Density-matrix bounds for pyridazine (C₄H₄N₂) as its C1–H1 and C2–H2 bonds stretch, (8e, 8o)

The model geometry is planar C2v, with these bond lengths in Å: C1–C2 1.38; C1–C4, C2–C3 1.39; C3–N1, C4–N2 1.32; N1–N2 1.30; C1–H1, C2–H2 1.08; C3–H3, C4–H4 1.08. Angles: C4–C1–C2 117°, H1–C1–C2 122°, H4–C4–C1 122°. From there C1–H1 and C2–H2 are set to r = 0.9, 1.08, 1.3, 1.6, 1.8, 2.2 and 2.7 Å, the pieces moving rigidly. At each point H is the Coulomb Hamiltonian of 8 electrons in the 8 natural orbitals of a ¹A₁ CASSCF/6-31G solution, with 17 inner orbitals (8 a₁, 1 a₂, 1 b₁, 7 b₂) kept full. This finite model is defined by its integrals in double precision, and its lower bounds say nothing about the continuum.

Orbitals at 1.08 Å (C2v labels; main atomic weights):
1 (a₁): σ(C–C, C–H); C1/C2 2s 39%, C1/C2 2p 39%
2 (b₂): σ(C1–H1, C2–H2); H1/H2 1s 46%, C1/C2 2p 39%
3 (a₁): σ(C1–C2); C1/C2 2p 77%, H1/H2 1s 19%
4 (b₁): π(C1–C2); C1/C2 2p 85%, C3/C4 2p 9%
5 (a₂): π*(C1–C2); C1/C2 2p 86%, N 2p 8%
6 (b₂): σ*(C1–C2); C1/C2 2s 51%, C1/C2 2p 30%
7 (a₁): σ*(C1–H1, C2–H2); H1/H2 1s 57%, C1/C2 2p 23%
8 (b₂): σ*(C–C, C–H); C1/C2 2p 60%, H1/H2 1s 36%

E(r) is H's lowest singlet eigenvalue, in millihartree (mEh) from −262.521 hartree. The correlation energy will mean its depth below the restricted Hartree–Fock solution of H that is reached from Φ, the closed-shell determinant of these orbitals with most weight in that state. How do the lower bounds hold up along this path, and do MP2 or coupled cluster fall below them?

Energy bounds are rounded outwards (lower ones down, upper ones up), and MP2, CCSD and CCSD(T) energies towards E. The bounds' gaps, and the percentages that follow, come from the printed numbers.

⟨H⟩ is linear in the one- and two-electron density matrices (the moments), so its minimum under conditions that every state obeys is a lower bound, here certified in interval arithmetic. The minimizing moments are called the optimum. With annihilators a, occupations n = a†a and their total N, ⟨B†B⟩ ≥ 0 for any linear combination B of monomials aa (D), a†a† (Q) or a†a (G). For aaa (T1) or a†aa (T2), the three-electron terms cancel in ⟨B†B + BB†⟩ ≥ 0. The moments are spin-invariant, and obey the sum rules ⟨X(N − 8)⟩ = ⟨XS_z⟩ = 0 for X = 1 or a†a.

Full CI gives the trial state Ψ (¹A₁), which is numerically exact, so the gaps below are the lower bounds' own slack.
r | natural occupations | weight of Φ | correlation energy | E ≤
0.9 Å | 1.99 1.99 1.98 1.96 0.04 0.02 0.01 0.01 | 0.96 | 74.4 | −14.641
1.08 Å | 1.98 1.98 1.98 1.96 0.04 0.02 0.02 0.02 | 0.95 | 84.7 | −84.780
1.3 Å | 1.98 1.96 1.96 1.95 0.05 0.04 0.04 0.02 | 0.93 | 100 | −48.608
1.6 Å | 1.98 1.95 1.92 1.91 0.09 0.08 0.05 0.02 | 0.89 | 127 | 49.853
1.8 Å | 1.98 1.95 1.88 1.85 0.15 0.12 0.05 0.02 | 0.84 | 151 | 111.053
2.2 Å | 1.98 1.94 1.75 1.60 0.41 0.25 0.06 0.02 | 0.66 | 215 | 195.803
2.7 Å | 1.98 1.93 1.72 1.07 0.93 0.28 0.07 0.02 | 0.43 | 327 | 226.366

Lower bounds, with each gap as a share of the correlation energy:
r | DQ | DQG | DQG+T1 | DQG+T1+T2
0.9 Å | −294 (375%) | −21.95 (9.8%) | −16.387 (2.3%) | −14.817 (0.24%)
1.08 Å | −554 (554%) | −93.17 (9.9%) | −86.769 (2.3%) | −85.004 (0.26%)
1.3 Å | −848 (799%) | −58.47 (9.9%) | −51.13 (2.5%) | −48.926 (0.32%)
1.6 Å | −997 (824%) | 38.14 (9.2%) | 46.23 (2.9%) | 49.333 (0.41%)
1.8 Å | −1019 (748%) | 97.74 (8.8%) | 106.52 (3.0%) | 110.334 (0.48%)
2.2 Å | −997 (555%) | 178.32 (8.1%) | 189.45 (3.0%) | 194.529 (0.59%)
2.7 Å | −934 (355%) | 211.90 (4.4%) | 220.90 (1.7%) | 225.249 (0.34%)
mean seconds | 0.05 | 0.08 | 0.2 | 1.2

Next is the DQG optimum, uncertified. An eigenvalue is the least value of a condition's mean square over B with coefficients of norm 1 (– if above −10⁻⁵).
r | DQG gap | largest difference from Ψ's occupations | T1 eigenvalue | T2 eigenvalue | gap closed by T1
0.9 Å | 7.309 | 0.0060 | −0.0033 | −0.0049 | 76%
1.08 Å | 8.39 | 0.0072 | −0.0039 | −0.0062 | 76%
1.3 Å | 9.862 | 0.0096 | −0.0060 | −0.0093 | 74%
1.6 Å | 11.713 | 0.016 | −0.0089 | −0.013 | 69%
1.8 Å | 13.313 | 0.020 | −0.012 | −0.017 | 66%
2.2 Å | 17.483 | 0.028 | −0.025 | −0.041 | 64%
2.7 Å | 14.466 | 0.039 | −0.024 | −0.040 | 62%

At 1.08 Å, Ψ has the leading weights |22220000⟩ 0.951, |22202000⟩ 0.015, |12211100⟩ 0.0040 (digits are occupations of that point's natural orbitals, in order). The DQG optimum violates T1, for example on orbitals 3 [σ(C1–C2)], 6 [σ*(C1–C2)], 7 [σ*(C1–H1, C2–H2)] and 8 [σ*(C–C, C–H)]. Take B₁ = a₇↓a₆↑a₃↑ and B₂ = a₈↑a₇↓a₃↑ (braces are anticommutators).
rounded mean of | Ψ | DQG
{B₁†, B₁} = n₃↑n₆↑n₇↓ + (1−n₃↑)(1−n₆↑)(1−n₇↓) = 1 − n₃↑ − n₆↑ − n₇↓ + n₃↑n₆↑ + n₃↑n₇↓ + n₆↑n₇↓ | 0.0073 | 0.0050
{B₂†, B₂} = n₃↑n₇↓n₈↑ + (1−n₃↑)(1−n₇↓)(1−n₈↑) | 0.0057 | 0.0016
{B₁†, B₂} = −[n₃↑n₇↓ − (1−n₃↑)(1−n₇↓)]a†₆↑a₈↑ = (1 − n₃↑ − n₇↓)a†₆↑a₈↑ | 0.0041 | 0.0049
In the last column the cross term's size exceeds the Cauchy–Schwarz limit √(0.0050×0.0016) = 0.0028. For B = B₁ − B₂, ⟨B†B + BB†⟩ = 0.0050 + 0.0016 − 2×0.0049 = −0.0032, against 0.0048 in Ψ. Alone, this 2×2 block gives E ≥ −93.11, closing 0.7% of the gap.

That optimum also violates T2, for example on orbitals 4 [π(C1–C2)], 5 [π*(C1–C2)] and 7 [σ*(C1–H1, C2–H2)]. Take B₁ = a†₄↓a₇↑a₅↑ and B₂ = a†₇↓a₅↑a₄↑.
rounded mean of | Ψ | DQG
{B₁†, B₁} = (1−n₄↓)n₅↑n₇↑ + n₄↓(1−n₅↑)(1−n₇↑) = n₄↓ − n₄↓n₅↑ − n₄↓n₇↑ + n₅↑n₇↑ | 0.9643 | 0.9650
{B₂†, B₂} = n₄↑n₅↑(1−n₇↓) + (1−n₄↑)(1−n₅↑)n₇↓ | 0.0011 | −0.0001
{B₁†, B₂} = [n₅↑ + (1−n₅↑)]a†₇↑a†₇↓a₄↓a₄↑ = a†₇↑a†₇↓a₄↓a₄↑ | −0.0042 | 0.0325
The last column's −0.0001 for B₂ is already impossible, and the cross term makes it worse. For B = B₁ − 19B₂, ⟨B†B + BB†⟩ = 0.9650 − 361×0.0001 − 38×0.0325 = −0.3061, against 1.5210 in Ψ. Alone, this 2×2 block gives E ≥ −93.15, closing 0.2% of the gap.

At 2.2 Å, where the DQG gap is largest in mEh, Ψ has the leading weights |22220000⟩ 0.664, |22111100⟩ 0.120, |22202000⟩ 0.096. The DQG optimum violates T1, for example on orbitals 3, 4 [σ(C1–H1, C2–H2)] and 5, 6 [σ*(C1–H1, C2–H2)]. Take B₁ = a₆↓a₆↑a₃↑ and B₂ = a₆↑a₅↑a₄↓.
rounded mean of | Ψ | DQG
{B₁†, B₁} = n₃↑n₆↑n₆↓ + (1−n₃↑)(1−n₆↑)(1−n₆↓) = 1 − n₃↑ − n₆↑ − n₆↓ + n₃↑n₆↑ + n₃↑n₆↓ + n₆↑n₆↓ | 0.031 | 0.018
{B₂†, B₂} = n₄↓n₅↑n₆↑ + (1−n₄↓)(1−n₅↑)(1−n₆↑) | 0.007 | 0.002
{B₁†, B₂} = −[n₆↑ + (1−n₆↑)]a†₃↑a†₆↓a₅↑a₄↓ = −a†₃↑a†₆↓a₅↑a₄↓ | 0.011 | 0.021
In the last column the cross term's size exceeds the Cauchy–Schwarz limit √(0.018×0.002) = 0.006. For B = B₁ − B₂, ⟨B†B + BB†⟩ = 0.018 + 0.002 − 2×0.021 = −0.022, against 0.016 in Ψ. Alone, this 2×2 block gives E ≥ 178.77, closing 2.6% of the gap.

That optimum also violates T2, for example on orbitals 3, 4 [σ(C1–H1, C2–H2)] and 5, 6 [σ*(C1–H1, C2–H2)]. Take B₁ = a†₃↓a₅↑a₄↑ and B₂ = a†₅↓a₆↑a₅↑.
rounded mean of | Ψ | DQG
{B₁†, B₁} = (1−n₃↓)n₄↑n₅↑ + n₃↓(1−n₄↑)(1−n₅↑) = n₃↓ − n₃↓n₄↑ − n₃↓n₅↑ + n₄↑n₅↑ | 0.032 | 0.010
{B₂†, B₂} = n₅↑(1−n₅↓)n₆↑ + (1−n₅↑)n₅↓(1−n₆↑) | 0.009 | 0.006
{B₁†, B₂} = −[n₅↑ + (1−n₅↑)]a†₄↑a†₅↓a₆↑a₃↓ = −a†₄↑a†₅↓a₆↑a₃↓ | 0.011 | 0.021
In the last column the cross term's size exceeds the Cauchy–Schwarz limit √(0.010×0.006) = 0.008. For B = B₁ − B₂, ⟨B†B + BB†⟩ = 0.010 + 0.006 − 2×0.021 = −0.026, against 0.019 in Ψ. Alone, this 2×2 block gives E ≥ 178.67, closing 2.0% of the gap.

At 2.7 Å, Ψ has the leading weights |22220000⟩ 0.427, |22202000⟩ 0.371, |22020200⟩ 0.052. The DQG optimum violates T1, for example on orbitals 3 [mixed], 4, 5 [nonbonding] and 6 [mixed]. Take B₁ = a₆↑a₅↓a₅↑ and B₂ = a₅↑a₄↑a₃↓.
rounded mean of | Ψ | DQG
{B₁†, B₁} = n₅↑n₅↓n₆↑ + (1−n₅↑)(1−n₅↓)(1−n₆↑) = 1 − n₅↑ − n₅↓ − n₆↑ + n₅↑n₅↓ + n₅↑n₆↑ + n₅↓n₆↑ | 0.497 | 0.531
{B₂†, B₂} = n₃↓n₄↑n₅↑ + (1−n₃↓)(1−n₄↑)(1−n₅↑) | 0.031 | 0.030
{B₁†, B₂} = [n₅↑ + (1−n₅↑)]a†₅↓a†₆↑a₄↑a₃↓ = a†₅↓a†₆↑a₄↑a₃↓ | 0.101 | 0.147
In the last column the cross term's size exceeds the Cauchy–Schwarz limit √(0.531×0.030) = 0.126. For B = B₁ − 3B₂, ⟨B†B + BB†⟩ = 0.531 + 9×0.030 − 6×0.147 = −0.081, against 0.170 in Ψ. Alone, this 2×2 block, the better of two tried, gives E ≥ 212.06, closing 1.1% of the gap.

MP2, CCSD (iterated from the CISD amplitudes) and CCSD(T) are floating-point values for the same H, on the restricted Hartree–Fock solution that Φ relaxes to. A value below a lower bound is marked with the first rung that shows it. A ? means that the printed bounds do not decide. Unmarked values lie above E.
r | HOMO–LUMO gap (hartree) | MP2 | CCSD | CCSD(T)
0.9 Å | 0.68 | 0.8 | −14.35 | −14.470
1.08 Å | 0.68 | −65.8 | −84.42 | −84.582
1.3 Å | 0.68 | −23.6 | −48.11 | −48.36
1.6 Å | 0.63 | 87.3 | 50.74 | 50.22
1.8 Å | 0.54 | 160.2 | 112.43 | 111.55
2.2 Å | 0.36 | 278.4 | 197.54 | 194.56 ?
2.7 Å | 0.21 | 365.1 | 206.7 < DQG | 197.4 < DQG
CCSD is below this H's exact energy at 2.7 Å, by at least 225.249 − 206.7 = 18.549 mEh (5.7% of the correlation energy). CCSD(T) is below this H's exact energy at 2.7 Å, by at least 225.249 − 197.4 = 27.849 mEh (8.5% of the correlation energy).

One point's lower bound and another's upper bound enclose E(2.7 Å) − E(1.08 Å), which the trial energies put at 311.146.
conditions | at least | at most | width over that
DQG | 211.90 − (−84.780) = 296.68 | 226.366 − (−93.17) = 319.536 | 7.3%
DQG+T1 | 220.90 − (−84.780) = 305.68 | 226.366 − (−86.769) = 313.135 | 2.4%
DQG+T1+T2 | 225.249 − (−84.780) = 310.029 | 226.366 − (−85.004) = 311.37 | 0.43%
DQG proves that 1.08 Å is the lowest of these points in this orbital space, whereas DQ cannot rule out 0.9 Å, 1.3 Å, 1.6 Å, 1.8 Å, 2.2 Å or 2.7 Å.